Moment hierarchy for the spin-1/2 Heisenberg model on the triangle-decorated tungsten carbide net, J = (1, 1)

Spins 1/2 sit on the infinite tungsten carbide net with an extra site joined to both ends of every bond. Its 3D cell has eight sites (A1, A2, B1 to B6), and A2(−1,0,0) is A2 shifted by (−1,0,0) cells. Each cell's 18 bonds form two symmetry classes:
class 1, J₁ = 1: A1–A2, A1–A2(−1,0,0), A1–A2(0,1,0), A1–A2(0,0,1), A1–A2(−1,0,1), A1–A2(0,1,1) (original bonds, making a connected net)
class 2, J₂ = 1: A1–B1, A1–B2, A1–B3, A1–B4, A1–B5(0,1,1), A1–B6(−1,0,0), A2–B1, A2–B2(0,0,−1), A2–B3(1,0,−1), A2–B4(0,−1,0), A2–B5, A2–B6 (making a connected net)
H = Σ J Sᵢ·Sⱼ counts each bond once, with ħ = 1. Bound the ground-state energy per site, e.

Bounds and proved ranges are rounded outwards (lower ends down, upper ends up), and a tiny safety margin can shift even round values. Gaps and percentages come from the printed numbers.

Let c₁, c₂ be the means of ⟨S·S⟩ over each class. Then e = 0.75 c₁ + 1.5 c₂. Adding angular momenta shows c₁ + 2c₂ ≥ −3/4 on a triangle (A1, A2, B1). Multiplying by 0.75 gives e ≥ −0.5625.

Any state bounds e from above. These repeat a unit along the given cell vectors, perhaps with commuting or disjoint gates on top, so that interval arithmetic can evaluate them on the infinite lattice.
optimized unit | repeated by | e ≤
eight unentangled spins | (1,0,0) (0,1,0) (0,0,1) | −0.2812
eight spins with 18 commuting gates exp(−iθSᶻSᶻ), one a bond, in local axes | (1,0,0) (0,1,0) (0,0,1) | −0.3784
one 16-site cluster | (1,1,−1) (1,0,0) (0,1,1) | −0.3648
one 16-site cluster joined by three 4-site gates | (1,0,0) (0,1,0) (0,0,2) | −0.3913

The matrix ⟨P†Q⟩ over any list of operators is positive semidefinite in every state. A ground state averaged over symmetries keeps its energy, so entries can be equated under translations and 24 point operations, and many vanish or coincide by spin symmetries and time reversal. Optimizing over the remaining entries, or moments, is a semidefinite program, whose dual certificate is verified in interval arithmetic. Lists are centred on A1 and B1, with 1 included, and reach is the sum of an operator's sites' distances from the centre, in bonds. For example, with A1, A2, B1 as sites 0 to 2, the matrix's real part, summed over components, includes
P \ Q | S₀ | S₁ | S₂ | iS₀×S₁ | iS₀×S₂
S₀ | 3/4 | c₁ | c₂ | −c₁ | −c₂
S₁ | c₁ | 3/4 | c₂ | c₁ | 0
S₂ | c₂ | c₂ | 3/4 | 0 | c₂
iS₀×S₁ | −c₁ | c₁ | 0 | 3/8 − (1/2)c₁ | (1/2)c₂
iS₀×S₂ | −c₂ | 0 | c₂ | (1/2)c₂ | 3/8 − (1/2)c₂

rung | operators added (how many at each centre) | moments | e ≥ | relative gap to −0.3913 | uncertified c₁, c₂ | seconds
1 | Sᵢ to reach 1 (13+3) | 11 | −0.8438 | 116% | −0.37, −0.38 | <0.1
2 | Sᵢ to reach 2 (63+23) | 79 | −0.8438 | 116% | −0.37, −0.38 | <0.1
3 | Sᵢ·Sⱼ on bonds to reach 2 (18+3) | 88 | −0.5626 | 44% | −0.13, −0.31 | <0.1
4 | Sᵢ×Sⱼ on bonds to reach 2 (18+3) | 106 | −0.4803 | 23% | −0.09, −0.27 | 0.1
5 | rank-2 SᵢSⱼ on bonds to reach 2 (18+3) | 106 | −0.4803 | 23% | −0.09, −0.27 | 0.1
6 | products of spins two steps apart to reach 2 (330+60) | 1058 | −0.4397 | 12% | −0.09, −0.25 | 2
7 | Sᵢ·Sⱼ on bonds to reach 4 (108+37); Sᵢ×Sⱼ on bonds to reach 4 (108+37); rank-2 SᵢSⱼ on bonds to reach 4 (108+37); three-spin products to reach 2 (264+4) | 3270 | −0.4308 | 10% | −0.08, −0.24 | 26
Rank 2 is the symmetric traceless part of the tensor product, and pairs two steps apart get all three products. Three-spin products live on connected triples, as Sᵢ(Sⱼ·Sₖ) and Sᵢ·(Sⱼ×Sₖ). The levels of a six-arm star require 6c₁ ≥ −2, but rungs 1 and 2 have −2.22 and −2.22. Rung 3 has −0.78.

Starting from rung 6's −0.4397, each group of operators is either dropped or extended by one shell, and the extensions' gains were used to choose rung 7:
operators | e ≥ if dropped | next reach (how many) | moments | e ≥ if extended
Sᵢ | −0.4403 | 3 (195+99) | 1235 | −0.4366
Sᵢ·Sⱼ on bonds | −0.4397 | 3 (78+23) | 1529 | −0.4397
Sᵢ×Sⱼ on bonds | −0.4403 | 3 (78+23) | 1987 | −0.4383
rank-2 SᵢSⱼ on bonds | −0.4397 | 3 (78+23) | 2439 | −0.4397
products of spins two steps apart | −0.4803 | not run | – | –
three-spin products | absent | 2 (264+4) | 1058 | −0.4335
Dropping products of spins two steps apart costs most, 0.0406 or 84% of that rung's gap. Of the extensions that were run, that of three-spin products gains most, 0.0062 or 13% of that rung's gap. Adding Sᵢ·Sⱼ on bonds gained 0.2812 at first, but none of that is lost by dropping them now.

Rung 7 raises the −0.5625 worked out above to −0.4308, with a separate certificate that isn't printed. So −0.4308 ≤ e ≤ −0.3913, which is 0.1101 to 0.1496 below the unentangled state's −0.2812. Minimizing and maximizing a mean under rung 6 and e ≤ −0.3913 bounds it too.
symmetry-averaged mean | rung 7, uncertified | best trial state | proved range
c₁ | −0.085 | 0.072 | −0.265 to 0.128
c₂ | −0.245 | −0.297 | −0.325 to −0.128
S·S on A1–B6 (2 steps) | 0.049 | not run | −0.200 to 0.176
S·S on A1–B1(0,0,1) (2 steps) | 0.049 | not run | −0.224 to 0.243
S·S on A1–B3(0,1,0) (3 steps) | −0.019 | not run | ≥ −0.388
S·S on A1–A2(1,1,0) (3 steps) | −0.006 | not run | ≥ −0.483

At other values of the spin S, rung 6 and a state with commuting gates, its repeating unit and angles chosen afresh for each row, give these bounds, beside the rung's uncertified means, all divided by S²:
S | e/S² ≥ | e/S² ≤ | relative gap | c₁ | c₂ | S·S on A1–B6
1 | −1.4568 | −1.2816 | 14% | −0.42 | −0.76 | 0.31
3/2 | −1.3499 | −1.2272 | 10% | −0.44 | −0.68 | 0.32
2 | −1.2952 | −1.2009 | 7.9% | −0.45 | −0.64 | 0.32
5/2 | −1.2618 | −1.1854 | 6.4% | −0.46 | −0.61 | 0.32
3 | −1.2394 | −1.1752 | 5.5% | −0.47 | −0.59 | 0.31